Temple and Schur bounds for Mn₄ as an open chain of 4

All 4 sites are Mn²⁺ (s = 5/2). H = Σ J Sᵢ·Sⱼ over 3 bonds (model values, cm⁻¹):
J = 8 on 2–3
J = 7 on 3–4
J = 6 on 1–2
Bound E(S), the lowest energy of total spin S, and find the ground state's spin.

Bounds are rounded outwards (lower ones down, upper ones up), and the squared elements w and the terms of Schur's sum are rounded up. Errors and differences come from the printed numbers.

With S(…) summing spins, H is H₀ = 7 S(2,4)·S₃ plus V = 6 S₁·S₂ + S₂·S₃. If S(2,4) and S(2,3,4) have spins a and b, H₀ has Kambe's levels ε = −3.5 a(a+1) + 3.5 b(b+1) − 30.625. Piece by piece,
  S₂·S(1,3) ≥ −(5/2)×(5 + 1) = −15
  5 S₁·S₂ ≥ −5×(5/2)×(5/2 + 1) = −43.75
Pairs in several pieces get their full J: 5 + 1 = 6 on 1–2. So V ≥ −15 − 43.75 = −58.75.

By Weyl, a sector's nth level is at least its nth ε − 58.75; ρ is this bound for n = 2. Its first Kambe state has ⟨H⟩ = η ≥ E, where each bond of V adds J × projection factors × the dot product of the groups it joins. V's squared elements w to other states follow from 6j symbols, and only nonzero ones are listed. Temple gives E ≥ η − Σw/(ρ − η) if η < ρ. The Schur complement gives E ≥ L if L < ρ and Σ w/(ε − 58.75 − L) ≤ η − L.

S = 0, 6 multiplets: (a, b) = (5, 5/2) at ε = −105, (4, 5/2) at −70, (3, 5/2) at −42, (2, 5/2) at −21, …
  η = −105 + 6×(6/7)×(−35/4) + 1×(1/2)×(−15) = −157.5, and ρ = −128.75.
  To (4, 5/2) at −70: w = (6 − 1)²×275/144 < 47.75
  Temple: E ≥ −157.5 − 47.75/28.75 ≥ −159.161.
  Schur: L = −159.075 works, as 47.75/30.325 ≤ 1.5747 ≤ 1.575.

S = 1, 15 multiplets: (a, b) = (5, 5/2) at ε = −105, (4, 3/2) at −87.5, (5, 7/2) at −80.5, (4, 5/2) at −70, …
  η = −105 + 6×(6/7)×(−31/4) + 1×(1/2)×(−15) = −2133/14, between −152.35715 and −152.35714, and ρ = −146.25.
  To (4, 3/2) at −87.5: w = 6²×77/54 < 51.334
  To (5, 7/2) at −80.5: w = 6²×75/98 < 27.552
  To (4, 5/2) at −70: w = (31×6 − 35×1)²×11/7056 < 35.546
  To (4, 7/2) at −45.5: w = 6²×25/2646 < 0.34014
  Temple: E ≥ −152.35715 − 114.77214/6.10714 ≥ −171.151, worse than Weyl's −163.75.
  Schur: L = −158.972 works, as 51.334/12.722 + 27.552/19.722 + 35.546/30.222 + 0.34014/54.722 ≤ 4.03506 + 1.39702 + 1.17617 + 0.00622 = 6.61447 ≤ 6.61485.

S = 2, 21 multiplets: (a, b) = (5, 5/2) at ε = −105, (4, 3/2) at −87.5, (5, 7/2) at −80.5, (3, 1/2) at −70, …
  η = −105 + 6×(6/7)×(−23/4) + 1×(1/2)×(−15) = −1989/14, between −142.0715 and −142.0714, and ρ = −146.25.
  To (4, 3/2) at −87.5: w = 6²×11/3 = 132
  To (5, 7/2) at −80.5: w = 6²×405/196 < 74.39
  To (4, 5/2) at −70: w = (23×6 − 35×1)²×11/7056 < 16.54
  To (4, 7/2) at −45.5: w = 6²×5/196 < 0.9184
  Temple fails, as η ≥ ρ.
  Schur: L = −157.935 works, as 132/11.685 + 74.39/18.685 + 16.54/29.185 + 0.9184/53.685 ≤ 11.2966 + 3.9813 + 0.5668 + 0.0172 = 15.8619 ≤ 15.8635.

S = 3, 24 multiplets: (a, b) = (5, 5/2) at ε = −105, (4, 3/2) at −87.5, (5, 7/2) at −80.5, (3, 1/2) at −70, …
  η = −105 + 6×(6/7)×(−11/4) + 1×(1/2)×(−15) = −1773/14, between −126.642858 and −126.642857, and ρ = −146.25.
  To (4, 3/2) at −87.5: w = 6²×11/2 = 198
  To (5, 7/2) at −80.5: w = 6²×675/196 < 123.98
  To (4, 5/2) at −70: w = (11×6 − 35×1)²×11/7056 < 1.49816
  To (4, 7/2) at −45.5: w = 6²×25/588 < 1.53062
  Temple fails, as η ≥ ρ.
  Schur: L = −155.57 works, as 198/9.32 + 123.98/16.32 + 1.49816/26.82 + 1.53062/51.32 ≤ 21.244636 + 7.596814 + 0.05586 + 0.029826 = 28.927136 ≤ 28.927142.

Diagonalization certifies −158.42316 ≤ E(0) ≤ −158.42315. Errors from that upper end, relative to η − E ≈ −157.5 + 158.42315 = 0.92315, with Schur and Ritz keeping the lowest Kambe states exactly:
  Weyl: ≥ −163.75 (577%)
  Temple: ≥ −159.161 (80%)
  1 state: ≥ −159.075 (71%), ≤ −157.5 (100%)
  2 states: ≥ −158.442 (2.0%), ≤ −158.394 (3.2%)
  3 states: ≥ −158.42360 (0.049%), ≤ −158.42241 (0.080%)
Second-order perturbation theory, −157.5 − 47.75/35 ≈ −158.864, is too low by 48% of η − E.

For other spins Weyl gives E(4) ≥ −163.75 from (5, 5/2), E(5) ≥ −163.75 from (5, 5/2), E(6) ≥ −139.25 from (5, 7/2), and no less for the rest. Schur improves that to E(4) ≥ −151.763 and E(5) ≥ −141.432. That leaves S = 0 and 1 open. With every sector diagonalized, E(0) ≤ −158.42315 and any other spin has E ≥ −155.4295, so 0 is lowest, by at least 2.99365 cm⁻¹.